An electron in a layer with a Coulomb-like wall potential and an electric field: Temple and Lehmann bounds

In effective atomic units, H = −½ d²/dz² − 0.5/z + 0.1z acts in the 1D continuum region 0 < z < 4, with ψ = 0 on both walls. The electric force is 0.1, towards the left wall. Enclose E, the second level.

Bounds, including intermediate ones, are rounded outwards (lower ones down, upper ones up). Gaps and percentages come from the printed numbers.

If E < ρ ≤ E₃, the third level, then (H − E)(H − ρ) ≥ 0. That gives Temple's E ≥ ⟨H⟩ − variance/(ρ − ⟨H⟩) whenever ⟨H⟩ < ρ. The term 0.1z is at least 0. Removing the wall at z = 4 lowers every level, to the Coulomb level n = 3, so E₃ ≥ −0.5²/(2·3²) ≥ −0.01389. A share 0.21 of the kinetic energy holds −0.5/z above its level n = 1, −0.125/0.21. The other 0.79 sees the empty cavity, whose third level exceeds 2.775, so E₃ ≥ 0.79·2.775 − 0.125/0.21 ≥ 1.597. The tangent 0.5/z ≤ (3/32)/z² + 2/3 turns the empty cavity's Bessel order 1/2 into 1/4. That function's third positive zero exceeds 9.042, so E₃ ≥ 9.042²/32 − 2/3 ≥ 1.888. Rounding down, take ρ = 1.8.

Put z = 4x and write ψ = f(x). On 0 < x < 1,
  Hf = [−5x f″ − (20 − 64x²)f]/(160x).
The measure is dx, and f needs f(0) = 0 and f(1) = 0. The first four basis functions are
  f₁ = x − x²,  Hf₁ = −1/16 + (1/8)x + (2/5)x² − (2/5)x³
  f₂ = x² − x³,  Hf₂ = −1/16 + (1/16)x + (1/8)x² + (2/5)x³ − (2/5)x⁴
  f₃ = x³ − x⁴,  Hf₃ = −(3/16)x + (1/4)x² + (1/8)x³ + (2/5)x⁴ − (2/5)x⁵
  f₄ = x⁴ − x⁵,  Hf₄ = −(3/8)x² + ½x³ + (1/8)x⁴ + (2/5)x⁵ − (2/5)x⁶
i, j | ⟨fᵢ, fⱼ⟩ | ⟨fᵢ, Hfⱼ⟩ | ⟨Hfᵢ, Hfⱼ⟩
1, 1 | 1/30 | 1/150 | 2459/672000
1, 2 | 1/60 | 163/33600 | 1117/268800
2, 2 | 1/105 | 1/224 | 107/20160
1, 3 | 1/105 | 23/6720 | 1447/403200
2, 3 | 1/168 | 71/20160 | 20677/4032000
3, 3 | 1/252 | 307/100800 | 42631/7392000
1, 4 | 1/168 | 5/2016 | 6491/2016000
2, 4 | 1/252 | 277/100800 | 3497/704000
3, 4 | 1/360 | 403/158400 | 9569/1584000
4, 4 | 1/495 | 829/369600 | 96301/14414400

The 2×2 secular equation 44800ε² − 57120ε + 7031 = 0 has roots 0.13804 and 1.1370 (rounded up), so E ≤ 1.1370. Lehmann's vector, which maximizes the Temple bound, is near
  f = 2f₁ − 5f₂ = 2x − 7x² + 5x³,
  Hf = 3/16 − (1/16)x + (7/40)x² − (14/5)x³ + 2x⁴,
with ⟨H⟩ = 693/640 ≈ 1.083 and variance 0.5132. Subtracting 0.5132/0.717 ≈ 0.716 gives E ≥ 0.367.
The 3×3 secular equation 768000ε³ − 3148800ε² + 2779520ε − 319051 = 0 has roots 0.13466, 1.0631 and 2.9024 (rounded up), so E ≤ 1.0631. Lehmann's vector is near
  f = 2f₁ − 6f₂ + 3f₃ = 2x − 8x² + 9x³ − 3x⁴,
  Hf = 1/4 − (11/16)x + (4/5)x² − (113/40)x³ + (18/5)x⁴ − (6/5)x⁵,
with ⟨H⟩ = 17/16 ≈ 1.0625 and variance 0.2428. Subtracting 0.2428/0.7375 ≈ 0.3292 gives E ≥ 0.733.
The 4×4 secular equation ε⁴ − 9.80000ε³ + 26.5619ε² − 20.3534ε + 2.28206 ≈ 0 has roots 0.13462, 1.0414, 2.7912 and 5.8330 (rounded up), so E ≤ 1.0414. Lehmann's vector is near
  f = 7f₁ − 8f₂ − 28f₃ + 24f₄ = 7x − 15x² − 20x³ + 52x⁴ − 24x⁵,
  Hf = 1/16 + (45/8)x − (71/5)x² + (5/2)x³ − 5x⁴ + (104/5)x⁵ − (48/5)x⁶,
with ⟨H⟩ = 47621/45340 ≈ 1.05031 and variance 0.02514. Subtracting 0.02514/0.7497 ≈ 0.03353 gives E ≥ 1.0167.

More polynomials close the gap, which is given relative to Δ = E₃ − E ≈ 1.49:
functions | Ritz upper | Temple with Ritz's vector | Lehmann lower | gap/Δ | seconds
2 | 1.14 | 0.35 | 0.36 | 0.52 | 0.004
3 | 1.07 | 0.73 | 0.74 | 0.22 | 0.004
4 | 1.042 | 0.975 | 1.019 | 0.015 | 0.005
5 | 1.03827 | 1.03629 | 1.03747 | 5.4e-4 | 0.007
7 | 1.0382243 | 1.0382201 | 1.0382227 | 1.1e-6 | 0.008
9 | 1.038224187 | 1.038224146 | 1.038224173 | 9.4e-9 | 0.02

The lower bound that each floor gives, with four functions (the last is min Hψ/ψ for a polynomial with two nodes):
floor | ρ | Lehmann
free atom | −0.01389 | no bound
shared kinetic energy | 1.597 | 1.0086
inverse-square tangent | 1.888 | 1.0230
local energy | 2.53 | 1.0361
At ρ = 1.8, raising the lower bound from 1.019 to 1.038224173 closes 84% of the 4-function gap.

Local-energy bounds on the same level as the outer wall moves:
outer wall's z | lower | upper
2.8 | 2.0904 | 2.0905
3.6 | 1.2623 | 1.2624
4 | 1.0382 | 1.0383
5.2 | 0.6922 | 0.6923